Branching on symmetry in a 2-RDM bound: 6 electrons in 6 orbitals of [H₂B···H···CH₃]⁻ with H1 1.28 Å from B and 1.48 Å from C

The reacting complex [H₂B···H···CH₃]⁻, with H1 1.28 Å from B and 1.48 Å from C, in a straight line. Bond lengths in Å: B–H4 1.16. We keep 6 electrons in 6 localized RHF/6-31G orbitals, and freeze the other 12. Filled in the mean field: 1 = σ(B–H4), 2 = sp(C), 3 = σ(H1–B). Empty: 4 = p(B), 5 = σ*(B–H4), 6 = σ*(B–H1–C).

H = Σ h_pq E_pq + ½ Σ (pq|rs)(E_pq E_rs − δ_qr E_ps), where E_pq = a_p†a_q + b_p†b_q, and a and b annihilate up and down electrons. Our bounds are for this finite model, defined by these rounded integrals, with h_pq = h_qp, (pq|rs) = (qp|rs) = (rs|pq) and all others zero. Repulsion integrals under 8 were replaced by their mean field. All energies are in millihartree.
h11 = −2030, h22 = −1710, h33 = −2124, h44 = −1660, h55 = −1267, h66 = −1341, h12 = 16, h13 = −107, h15 = −103, h16 = −57, h23 = −186, h25 = 13, h26 = 161, h35 = −57, h36 = 78, h56 = −53
(11|11) = 624, (11|22) = 188, (11|33) = 344, (11|44) = 399, (11|55) = 578, (11|66) = 303, (22|22) = 590, (22|33) = 328, (22|44) = 223, (22|55) = 203, (22|66) = 440, (33|33) = 585, (33|44) = 424, (33|55) = 382, (33|66) = 541, (44|44) = 481, (44|55) = 420, (44|66) = 364, (55|55) = 581, (55|66) = 333, (66|66) = 622
(13|13) = 14, (14|14) = 32, (15|15) = 136, (16|16) = 11, (23|23) = 16, (26|26) = 75, (34|34) = 43, (35|35) = 26, (36|36) = 118, (45|45) = 29, (46|46) = 18, (56|56) = 13
(11|15) = −63, (11|23) = −13, (11|25) = −11, (11|26) = −44, (11|35) = 35, (11|36) = 61, (22|13) = 8, (22|15) = 22, (22|16) = 9, (22|23) = 30, (22|25) = 9, (22|26) = 64, (22|36) = −90, (22|56) = 14, (33|12) = −8, (33|13) = 21, (33|15) = 68, (33|16) = 19, (33|23) = 20, (33|26) = −88, (33|36) = −24, (33|56) = 8, (44|13) = 13, (44|15) = 71, (44|23) = −12, (44|26) = −54, (44|36) = 65, (55|15) = −49, (55|23) = −14, (55|25) = −9, (55|26) = −49, (55|35) = 23, (55|36) = 65, (66|12) = −8, (66|13) = 14, (66|15) = 56, (66|16) = 16, (66|23) = 46, (66|26) = −75, (66|36) = −112, (66|56) = 11
(13|15) = 13, (13|16) = 11, (13|35) = 14, (13|56) = 10, (14|34) = 19, (14|45) = 27, (14|46) = 12, (15|26) = −12, (15|35) = −11, (15|36) = 16, (16|35) = 10, (16|56) = 10, (23|26) = −15, (23|36) = −39, (26|36) = 17, (34|45) = 17, (34|46) = 25, (35|56) = 15, (36|56) = −8, (45|46) = 11

We want a narrow window on the energy E of the lowest singlet. Does symmetry help more than further positivity conditions? The variational 2-RDM (two-electron reduced density matrix) lower bound, or bootstrap, is a semidefinite program. Its unknowns are the one- and two-body moments (expectation values), and it minimizes ⟨H⟩ under conditions that the true state meets. The moments that it finds, the minimizer, need not be those of any state. They can be taken real, and averaged over spin rotations and the changes of orbitals' signs that leave H unchanged. We start with the sum rules ⟨N⟩ = 6, ⟨E_pq N⟩ = 6⟨E_pq⟩ and ⟨S²⟩ = 0, and with ⟨O†O⟩ ≥ 0 for every O that removes two electrons (the P condition), adds two (Q) or moves one (G). Our plan from the start is to branch on a symmetry. In the first step we compare that with some cheap conditions, and then we set a target for the gap. At each later step we try further conditions, going on to larger ones, up to a limit, if none gains much. We shortlist them by their results, and from that list keep the cheapest that meets the target, or else the cheapest that gains at least nine tenths as much as the best.

For orbital 1, say, α1 = a1†a1, β1 = b1†b1, α1′ = 1 − α1, n1 = E11, m1 = 2 − n1, S1 is its spin, and z1, s1 and d1 project on zero, single and double occupation. A configuration lists the number of electrons in each orbital. The upper bound comes from a trial state, here the lowest singlet eigenvector, at −6577.257. Its main configurations, with their weights rounded down, are 222000 97.6%, 220200 0.66%, 022020 0.63%, 220002 0.40%, 211200 0.21%, 202002 0.15%. Numbers are computed in floating point unless they are called proved. Proved bounds are rounded outwards. Unproved energies and gains can be off by 1 in their last digit, as we round them so that they add up. Working uses the printed numbers, an expectation value given without working uses the unrounded moments, and a 0 may be a small number rounded.

Step 1. P, Q and G give −6584.768, which leaves a gap of 7.511. We show a few of the moments, rounded, in units of 10⁻⁴. We mostly pick ones that differ a lot from the trial state's, or that a test below depends on.
moment | meaning | trial state | minimizer
m2 | holes in sp(C) | 59 | 598
n4 | electrons in p(B) | 212 | 1110
m2n6 | holes in sp(C) times electrons in σ*(B–H1–C) | 67 | 297
m3n6 | holes in σ(H1–B) times electrons in σ*(B–H1–C) | 171 | 369
S2·S4 | spin correlation of sp(C) and p(B) | 0 | −331
E32 | an electron from sp(C) to σ(H1–B) | 54 | 472
E63 | an electron from σ(H1–B) to σ*(B–H1–C) | −45 | −158
Against the trial state, the minimizer changes the terms of H that move no electrons by +31.71. Among the others, it saves most on moving an electron from sp(C) to σ(H1–B) (−14.80), then an electron from σ(H1–B) to σ*(B–H1–C) (−6.59).

To find the numbered tests, we scan thousands of simple inequalities at the minimizer, and pick a few that it breaks, favouring short ones with a large estimated gain. For contrast, we sometimes add one that it meets.

(1) An odd number of electrons in sp(C), σ(H1–B) and σ*(B–H1–C) leaves a net spin. With Y = m2 + m3 − n6 − 1 and T = S2 + S3 + S6, Y + 2Tz is odd, so its square is at least 1, and averaging over rotations gives 3Y² + 4T² ≥ 3.
⟨Y²⟩ = ⟨1 − m2 − m3 + 3 n6 + 2 z2 + 2 z3 + 2 d6 + 2 m2m3 − 2 m2n6 − 2 m3n6⟩ = 10000 − 598 − 684 + 3(198) + 2(63) + 2(182) + 2(94) + 2(230) − 2(297) − 2(369) = 9118
⟨T²⟩ = ⟨¾ s2 + ¾ s3 + ¾ s6 + 2 S2·S3 + 2 S2·S6 + 2 S3·S6⟩ = ¾(473) + ¾(321) + ¾(10) + 2(−36) + 2(6) + 2(−12) = 519
⟨3Y² + 4T² − 3⟩ = 3(9118) + 4(519) − 30000 = −570, which is impossible. The trial state gives 17.9.

Erdahl's T1 condition is ⟨O†O + OO†⟩ ≥ 0 for any sum O of products of three annihilators. The three-body terms cancel. T2 is like T1, but for products of a creator followed by two annihilators. Braces limit O to some orbitals. Three sets in braces give the orbitals for each of O's three factors. Doublet or quartet limits O to that spin. We can ask that a few orbitals have a positive reduced density matrix, with only the electron numbers and spins that the other orbitals can complete. Its higher moments are new unknowns, shared with any other condition on those orbitals.
A condition's cost is its number of Lagrange multipliers: one for an equation or inequality, and r(r + 1)/2 for each spin block with r rows, which makes 2034 for P, Q and G. Its least eigenvalue is that of its matrix at the current minimizer, in the moments' units, with a row for each distinct product of operators. Its gain is the rise in the bound when we add it and solve again. A density matrix has a row for each allowed state. Higher moments are chosen to make the least eigenvalue as large as possible, even where kept conditions share them.
To search for good orbitals for a type of condition, we estimate the gains of many choices, solve with up to three of the most promising, and list the best. Other candidates may just take the orbitals of a numbered test. In all we solve with 9 conditions, and list 5.
condition | cost | least eigenvalue | gain
(1) for every choice of orbitals | 20 | – | 0.651
doublet T2 on {2,6}†{6}{2,3} | 36 | −23 | 0.194
T1 on {2,3,6} | 37 | −48 | 1.929
quartet T1 on {1,2,3,5,6} | 55 | −28 | 1.375
density matrix of {2,3,6} | 105 | −5.7 | 3.914

Now consider symmetry. Every term of H changes the number of electrons in {4} by an even amount, so an eigenstate can be taken to have a definite parity there, which is that of the number of singly occupied orbitals.
{4} is even in the trial state, which requires −s4 = 0. The minimizer has ⟨−s4⟩ = −712, which shows that it mixes in the other parity.

We can add the density matrix of such a set with both parities, or branch: solve once with only its even states and once with only its odd ones, and take the lower of the two bounds.
orbitals | both parities | even | odd | gain
{4} | −6584.768 | −6582.406 | −6553.924 | 2.362
As planned, we branch on {4}, which gains less than the best of the conditions above, even though we put a low cap on their cost. Adding all of T1 instead would gain 6.378 at a cost of 2695. The odd branch is already above the trial state, so only the even one needs more work, and its gap is 5.149. We set a target of 0.7. From now on, a density matrix keeps only the states that can occur in that branch.

Step 2.
moment | meaning | trial state | minimizer
n4 | electrons in p(B) | 212 | 440
m1m3 | holes in σ(B–H4) times holes in σ(H1–B) | 19 | 189
m3n4 | holes in σ(H1–B) times electrons in p(B) | 333 | 682
m3n6 | holes in σ(H1–B) times electrons in σ*(B–H1–C) | 171 | 295
E32 | an electron from sp(C) to σ(H1–B) | 54 | 136
With K = n4 + n5 + n6 electrons excited, ⟨K(K − 1)⟩/⟨K⟩ would be 1 for double excitations alone. It is 1.03 in the trial state and 1.75 in the minimizer, whose excitations come in larger bunches.

The negative eigenvalues of the whole T1 matrix, over spin orbitals, add up to −1082 in those units, with most weight on products of the orbitals 145 (22%), 236 (19%), 336 (5%) and 334 (5%). Those of T2 add up to −4255, led by 3†15 (6%), 4†36 (5%), 4†26 (4%) and 6†34 (3%).

(2) This tests a diagonal element of T1 on sp(C), σ(H1–B) and σ*(B–H1–C), with u = a2a3b6, writing (u,v) for ⟨u†v + vu†⟩.
(u,u) = ⟨α2α3β6 + α2′α3′β6′⟩ = ⟨½ n6 + ¼ m2m3 − ¼ m2n6 − ¼ m3n6 + ⅓ S2·S3 − ⅓ S2·S6 − ⅓ S3·S6⟩ = ½(150) + ¼(139) − ¼(177) − ¼(295) + ⅓(−60) − ⅓(−3) − ⅓(0) = −27.25, which is impossible. The trial state gives 2.7.

(3) This tests the amplitude for moving a pair from σ(B–H4) to σ(H1–B) with the T2 operators u = E35a1, v = E13a5 and w = E15a3.
(u,u) = ⟨m1 − ½ m1m3 − ½ m1n5 + ½ m3n5 − 2 S3·S5⟩ = 202 − ½(189) − ½(355) + ½(76) − 2(3) = −38, which is already impossible
(v,v) = ⟨m3 − ½ m1m3 + ½ m1n5 − ½ m3n5 − 2 S1·S3⟩ = 402 − ½(189) + ½(355) − ½(76) − 2(−3) = 453
(w,w) = ⟨m3 − ½ m1m3 + ½ m1n5 − ½ m3n5 − 2 S1·S5⟩ = 402 − ½(189) + ½(355) − ½(76) − 2(−2) = 451
(u,v) = ⟨−½ E31²⟩ = −½(111) = −55.5
(u,w) = ⟨−½ E31²⟩ = −½(111) = −55.5
(v,w) = ⟨−½ m3 + ¼ m1m3 − ¼ m1n5 + ¼ m3n5 + S1·S3 + S1·S5 − S3·S5⟩ = −½(402) + ¼(189) − ¼(355) + ¼(76) + (−3) + (−2) − 3 = −231.5
For O = 5u + v + w, (O,O) = 25(−38) + 453 + 451 + 10(−55.5) + 10(−55.5) + 2(−231.5) = −1619, which is impossible. The trial state gives 329. Mixing in 1619/1948 ≈ 83% of the trial state would repair it, so alone it can close at most that much of the gap.

We solve with 16 conditions, and list 8.
condition | cost | least eigenvalue | gain
(3) alone | 1 | – | 0.443
T1 on {2}{3}{6} | 4 | −29 | 1.015
T1 on {1}{4}{5} | 4 | −29 | 1.022
T1 on {2,3,6} | 37 | −33 | 1.619
quartet T2 on {1,3,5} | 45 | −32 | 0.802
T2 on {1,3}†{5}{1,3} | 46 | −36 | 0.830
quartet T1 on {1,2,3,5,6} | 55 | −31 | 1.332
density matrix of {2,3,6} | 104 | −2.3 | 2.395
We keep the density matrix of {2,3,6}, and the gap falls to 2.754.

Step 3.
moment | meaning | trial state | minimizer
m1m3 | holes in σ(B–H4) times holes in σ(H1–B) | 19 | 165
m1n5 | holes in σ(B–H4) times electrons in σ*(B–H4) | 270 | 331
n4n5 | electrons in p(B) times electrons in σ*(B–H4) | 3 | 146
E32 | an electron from sp(C) to σ(H1–B) | 54 | 79
E51² | a pair from σ(B–H4) to σ*(B–H4) | −1604 | −1714
⟨K(K − 1)⟩/⟨K⟩ is 1.75, against 1.03 in the trial state.

The negative eigenvalues of T1 add up to −573, led by 135 (9%), 156 (9%), 234 (7%) and 134 (6%). Those of T2 add up to −2518, led by 4†15 (7%), 3†15 (5%), 1†14 (3%) and 5†34 (3%).

(4) This tests the amplitude for moving a pair from σ(B–H4) to σ(H1–B) with the T2 operators u = E35a1, v = E31a5 and w = E15a3.
(u,u) = ⟨m1 − ½ m1m3 − ½ m1n5 + ½ m3n5 − 2 S3·S5⟩ = 177 − ½(165) − ½(331) + ½(142) − 2(1) = −2, which is already impossible
(v,v) = ⟨m1 − ½ m1m3 − ½ m1n5 + ½ m3n5 − 2 S1·S3⟩ = 177 − ½(165) − ½(331) + ½(142) − 2(−6) = 12
(w,w) = ⟨m3 − ½ m1m3 + ½ m1n5 − ½ m3n5 − 2 S1·S5⟩ = 302 − ½(165) + ½(331) − ½(142) − 2(0) = 314
(u,v) = ⟨−½ m1 + ¼ m1m3 + ¼ m1n5 − ¼ m3n5 + S1·S3 − S1·S5 + S3·S5⟩ = −½(177) + ¼(165) + ¼(331) − ¼(142) + (−6) − 0 + 1 = −5
(u,w) = ⟨−½ E31²⟩ = −½(94) = −47
(v,w) = ⟨−½ E31²⟩ = −½(94) = −47
For O = 4u + 3v + w, (O,O) = 16(−2) + 9(12) + 314 + 24(−5) + 8(−47) + 6(−47) = −388, which is impossible. The trial state gives 224.

We solve with 16 conditions, and list 7.
condition | cost | least eigenvalue | gain
T1 on {1,3,5} | 37 | −12 | 0.329
T1 on {2,3,6} | 37 | 0 | 0.000
quartet T2 on {1,3,5} | 45 | −16 | 0.371
T2 on {1,3}†{5}{1,3} | 46 | −19 | 0.361
T1 on {5}{1,2,3}{1,2,3} | 51 | −12 | 0.366
quartet T1 on {1,2,3,5,6} | 55 | −12 | 0.401
density matrix of {1,3,5} | 104 | −2.8 | 1.281
The last addition has cut the gain of T1 on {2,3,6} from 1.619 to 0.000. We keep the density matrix of {1,3,5}, and the gap falls to 1.473.

Step 4. The unit is now 10⁻⁵.
moment | meaning | trial state | minimizer
n4 | electrons in p(B) | 2122 | 2694
m3n4 | holes in σ(H1–B) times electrons in p(B) | 3335 | 4044
m3n6 | holes in σ(H1–B) times electrons in σ*(B–H1–C) | 1707 | 1991
n5n6 | electrons in σ*(B–H4) times electrons in σ*(B–H1–C) | 63 | 638
E32 | an electron from sp(C) to σ(H1–B) | 545 | 768
Against the trial state, the minimizer changes the terms of H that move no electrons by +3.80. Among the others, it saves most on moving an electron from sp(C) to σ(H1–B) (−0.88), then two electrons from σ(B–H4) and σ(H1–B) to σ*(B–H4) and σ*(B–H1–C) (−0.64), then a pair from σ(H1–B) to σ*(B–H1–C) (−0.53).
⟨K(K − 1)⟩/⟨K⟩ is 1.33, against 1.03 in the trial state.

The negative eigenvalues of T1 add up to −3187, led by 346 (18%), 125 (15%), 236 (10%) and 135 (10%). Those of T2 add up to −13284, led by 6†15 (5%), 5†15 (4%), 6†36 (3%) and 6†16 (3%).

(5) The spin of σ*(B–H1–C) can couple to σ*(B–H4) only while that holds one electron, and S5·S6 is −¾ in a singlet and ¼ in a triplet. So S5·S6 ≤ ¼ s5.
⟨¼ s5 − S5·S6⟩ = ¼(38) − (−4) = 13.5, so it holds. The trial state gives 35.

(6) This tests the amplitude for moving an electron from σ(B–H4) to σ(H1–B) with the T1 operators u = b3a4a6, v = a1b3a4 and w = b1a4a6.
(u,u) = ⟨β3α4α6 + β3′α4′α6′⟩ = ⟨½ m3 − ¼ m3n4 − ¼ m3n6 + ¼ n4n6 − ⅓ S3·S4 − ⅓ S3·S6 + ⅓ S4·S6⟩ = −24, which is already impossible
(v,v) = ⟨α1β3α4 + α1′β3′α4′⟩ = ⟨½ n4 + ¼ m1m3 − ¼ m1n4 − ¼ m3n4 − ⅓ S1·S3 + ⅓ S1·S4 − ⅓ S3·S4⟩ = 306
(w,w) = ⟨β1α4α6 + β1′α4′α6′⟩ = ⟨½ m1 − ¼ m1n4 − ¼ m1n6 + ¼ n4n6 − ⅓ S1·S4 − ⅓ S1·S6 + ⅓ S4·S6⟩ = 594
(u,v) = ⟨−a6†a1β3′ + a6†a1α4⟩ = ⟨−⅓ E61m3 + ⅙ E61n4 + ⅙ E63E31 − ⅙ E41E64⟩ = 71
(u,w) = ⟨−b3†b1 + b3†b1α4 + b3†b1α6⟩ = ⟨−½ E31 + ⅓ E31n4 + ⅓ E31n6 + ⅙ E41E34 + ⅙ E61E36⟩ = −148
(v,w) = ⟨a6†b1†b3a1⟩ = ⟨−⅙ E63m1 + ⅓ E61E13⟩ = −17
For O = 5u − v + w, (O,O) = 25(−24) + 306 + 594 − 10(71) + 10(−148) − 2(−17) = −1856, which is impossible. The trial state gives 722. So alone it can close at most 1856/2578 ≈ 72% of the gap.

(7) This tests the amplitude for moving two electrons from σ(H1–B) and σ*(B–H4) to σ(B–H4) and σ*(B–H1–C) with the T2 operators u = E65a1, v = E61a5, w = E31a1 and x = n4a5.
(u,u) = ⟨n5 − ½ m1n5 + ½ m1n6 − ½ n5n6 − 2 S5·S6⟩ = 28
(v,v) = ⟨n5 − ½ m1n5 + ½ m1n6 − ½ n5n6 − 2 S1·S6⟩ = 39
(w,w) = ⟨½ m3 + z1 − ½ m1m3⟩ = 1938
(x,x) = ⟨n4 + 2 d4⟩ = 5388
(u,v) = ⟨−½ n5 + ¼ m1n5 − ¼ m1n6 + ¼ n5n6 − S1·S5 + S1·S6 + S5·S6⟩ = −13
(u,w) = ⟨½ E13E65⟩ = −471
(u,x) = ⟨−½ E61n4⟩ = −334
(v,w) = ⟨−½ E13E65 − ½ E63E15⟩ = 299
(v,x) = ⟨E61n4⟩ = 668
(w,x) = 0
For O = 6u − 5v + 2w + x, (O,O) = 36(28) + 25(39) + 4(1938) + 5388 − 60(−13) + 24(−471) + 12(−334) − 20(299) − 10(668) + 4(0) = −12069, which is impossible. The trial state gives 11394. So alone it can close at most 12069/23463 ≈ 51% of the gap.

T2′ extends T2 by letting each of its two squares add its own single annihilators, on any of the same orbitals, to O.
We solve with 35 conditions, and list 12. From a long list like this one we also drop some at random, but never the best of all.
condition | cost | least eigenvalue | gain
(7) alone | 1 | – | 0.022
(6) alone | 1 | – | 0.028
(6) with any coefficients | 6 | −69 | 0.028
density matrix of {5,6} | 15 | 3.8 | 0.000
T1 on {1,2,5} | 37 | −58 | 0.013
quartet T1 on {1,2,3,5,6} | 55 | −94 | 0.140
T1 on {1,2}{1,3}{5,6} | 126 | −85 | 0.158
T2′ on {5,6}†{1,3}{5,6} | 336 | −113 | 0.189
T2 on {5,6}†{5,6}{1,2,3} | 378 | −125 | 0.303
T2′ on {1,2,3} | 606 | −83 | 0.088
T2 on {1,5,6}†{5,6}{1,2,3} | 837 | −131 | 0.415
T1 on {1,2,3,5,6} | 875 | −123 | 0.495
We keep T1 on {1,2,3,5,6}, and the gap falls to 0.978.

Step 5.
moment | meaning | trial state | minimizer
n4 | electrons in p(B) | 2122 | 2468
m1n6 | holes in σ(B–H4) times electrons in σ*(B–H1–C) | 78 | 429
n4n6 | electrons in p(B) times electrons in σ*(B–H1–C) | 43 | 399
E32 | an electron from sp(C) to σ(H1–B) | 545 | 667
E61E53 | electrons from σ(B–H4) to σ*(B–H1–C) and from σ(H1–B) to σ*(B–H4) | −1102 | −2710
⟨K(K − 1)⟩/⟨K⟩ is 1.25, against 1.03 in the trial state.

The negative eigenvalues of T1 add up to −631, led by 236 (11%), 135 (11%), 344 (10%) and 336 (9%). Those of T2 add up to −5771, led by 4†15 (5%), 6†46 (5%), 6†36 (4%) and 3†24 (4%).

(8) The spin of σ*(B–H1–C) can't pair fully with sp(C) and σ*(B–H4) at once. They have spin j ≤ 1, and its product with a spin ½ is at least −(j + 1)/2. So S6·(S2 + S5) ≥ −s6.
⟨s6 + S2·S6 + S5·S6⟩ = 75 + (−30) + (−32) = 13, so it holds. The trial state gives 23.4.

We solve with 24 conditions, and list 10.
condition | cost | least eigenvalue | gain
quartet T2 on {1,2,3} | 45 | −46 | 0.069
quartet T1 | 210 | 0 | 0.000
T2 on {1,2,3}†{3}{1,2,6} | 216 | −43 | 0.070
T1 on {4}{1,3,6}{1,2,3,5,6} | 276 | −42 | 0.052
T2′ on {1,2,3} | 606 | −46 | 0.069
T1 on {1,2,3,4,6} | 875 | −106 | 0.133
T2 on {1,3,5,6}†{1,3}{2,3,5,6} | 2236 | −58 | 0.242
all of T1 | 2695 | −129 | 0.337
T2′ on {1,3,5,6} | 2928 | −81 | 0.221
T2′ on {1,3,5,6}†{1,2,3,6}{1,3,5,6} | 6073 | −90 | 0.495
We keep all of T1, and the gap falls to 0.641.

That meets the target. Without branching, the same additions and the density matrix of {4} with both parities would leave 0.796. For comparison, the even branch would leave 0.829 with all of T1 at a cost of 2695, or 0.026 with all of T2′ at a cost of 30201.

For the conditions that we kept, the Lagrange multipliers write H as a constant plus terms with nonnegative expectation values (a sum-of-squares certificate, too long to print). Rounding them and the trial state, checking in exact arithmetic and rounding the result outwards proves that the odd branch is at least −6553.925, and that −6577.899 ≤ E ≤ −6577.257.
Evaluating the certificate in the trial state shows where the remaining gap is, rounded so as to add up: 0.009 in P, 0.076 in Q, 0.165 in G, 0.061 in the density matrix of {2,3,6}, 0.044 in the density matrix of {1,3,5}, 0.005 in T1 on {1,2,3,5,6} and 0.281 in all of T1. The other condition has under 0.001.